Borromean windows of AABB and its parts, in two-Yukawa wells

Particles move in the three-dimensional continuum at zero total momentum, with H = Σkᵢpᵢ² + gΣxᵢⱼ v(rᵢⱼ), p = −i∇ and v(r) = exp(−2r)/r − exp(−r)/r. Here k = ħ²/2m is 1 for A and 1/10 for B, and x is 1.8 for AA, 1 for AB and 0 for BB. Like particles are bosons. For AAB, ABB and AABB, numbered as written, bound the critical g above which H has negative spectrum. Which can be bound while none of their parts is?

Bounds are rounded outwards (lower ones down, upper ones up), which can only narrow a proved window. The table's ratios come from the printed bounds, and are also rounded outwards.

Counting nodes at zero energy shows that p² + gv first binds at g₀ ∈ [2.9232, 2.9233]. So a pair binds at g₀(kᵢ + kⱼ)/x, which is in [3.248, 3.249] for AA and [3.215, 3.216] for AB.
If the kinetic energy T is at least Σaᵢⱼpᵢⱼ², with each pᵢⱼ conjugate to rᵢⱼ, then H ≥ 0 for g ≤ g₀ min(a/x). The naive shares (kᵢ + kⱼ)/(number of bodies − 1) drop each pair's overall motion, and Hall and Post's (kᵢ + kⱼ)(mᵢ + mⱼ)/Σm do not. Better still, take a simplex with squared edges Dᵢⱼ, put (Dⱼₗ − Dᵢₗ)/2Dᵢⱼ of each spectator's pₗ into pᵢⱼ, match T whenever pᵢ = −pⱼ and the rest vanish, and tune D until a is nearly proportional to x. Shares and their equations are exact rationals, used unrounded, and decimals of a/x are rounded down. In the other direction, a trial state has negative energy above g = ⟨T⟩/⟨−Σxv⟩.

AAB. For AA and AB, the naive a/x = (5/9, 11/20) gives 1.607, and Hall and Post's (5/27, 1.008) gives only 0.541. Edges D₁₂ = 24 and D₁₃ = 17 give p₁₂ = (p₁ − p₂)/2 and p₁₃ = (p₁ − p₃)/2 − (7/34)p₂. Matching needs
a₁₂ + (288/289) a₁₃ = 2
(1/4) a₁₂ + (314/289) a₁₃ = 11/10
so T = (778/605) p₁₂² + (867/1210) (p₁₃² + p₂₃²). Now a/x ≥ (0.7144, 0.7165), and nothing binds up to 2.088. A Gaussian with ⟨r²⟩ ≈ (10.0, 7.29) has ⟨T⟩ ≤ 0.7311 and ⟨Σxv⟩ ≤ −0.2286, so its energy is negative from g = 3.199.

ABB. For AB, the naive a/x = 11/20 gives 1.607, and Hall and Post's 0.5761 gives 1.684. Edges D₁₂ = 14 and D₂₃ = 10 give p₁₂ = (p₁ − p₂)/2 − (1/7)p₃ and p₂₃ = (p₂ − p₃)/2. Matching needs
1.4133 a₁₂ + (1/4) a₂₃ ≈ 1.1
(25/98) a₁₂ + a₂₃ = 0.2
so T ≈ 0.7781 (p₁₂² + p₁₃²) + 0.001512 p₂₃². Now a/x ≥ 0.7780, and nothing binds up to 2.274. A Gaussian with ⟨r²⟩ ≈ (8.26, 5.92) has ⟨T⟩ ≤ 0.4247 and ⟨Σxv⟩ ≤ −0.1223, so its energy is negative from g = 3.473.

AABB. For AA and AB, the naive a/x = (10/27, 11/30) gives 1.071, and Hall and Post's (0.1010, 11/20) gives only 0.295. Edges D₁₂ = 73, D₁₃ = 53 and D₃₄ = 32 give p₁₂ = (p₁ − p₂)/2, p₁₃ = (p₁ − p₃)/2 − (10/53)p₂ − (21/106)p₄ and p₃₄ = (p₃ − p₄)/2. Matching needs
a₁₂ + 1.8971 a₁₃ ≈ 2
(1/4) a₁₂ + 1.5844 a₁₃ + (1/4) a₃₄ ≈ 1.1
0.3645 a₁₃ + a₃₄ ≈ 0.2
so T ≈ 0.9760 p₁₂² + 0.5398 (p₁₃² + p₁₄² + p₂₃² + p₂₄²) + 0.003232 p₃₄². Now a/x ≥ (0.5422, 0.5397), and nothing binds up to 1.577. A Gaussian with ⟨r²⟩ ≈ (10.4, 7.66, 4.70) has ⟨T⟩ ≤ 0.8469 and ⟨Σxv⟩ ≤ −0.3505, so its energy is negative from g = 2.417.

Sums of correlated Gaussians (their number and time in brackets) give upper bounds. The last column is the critical g relative to the g at which one of the cluster's pairs first binds, so it is at most 1.
cluster | critical g ≥ | ≤, small basis | ≤, large basis | ratio
AAB | 2.088 | 2.542 (8, 0.1 s) | 2.523 (32, 1.8 s) | [0.649, 0.785]
ABB | 2.274 | 2.716 (8, 0.1 s) | 2.708 (32, 1 s) | [0.707, 0.843]
AABB | 1.577 | 2.030 (10, 0.6 s) | 2.023 (48, 13 s) | [0.490, 0.630]
AAB is bound with no bound part for 2.523 < g ≤ 3.215. ABB is bound with no bound part for 2.708 < g ≤ 3.215. AABB is bound with no bound part for 2.023 < g ≤ 2.088.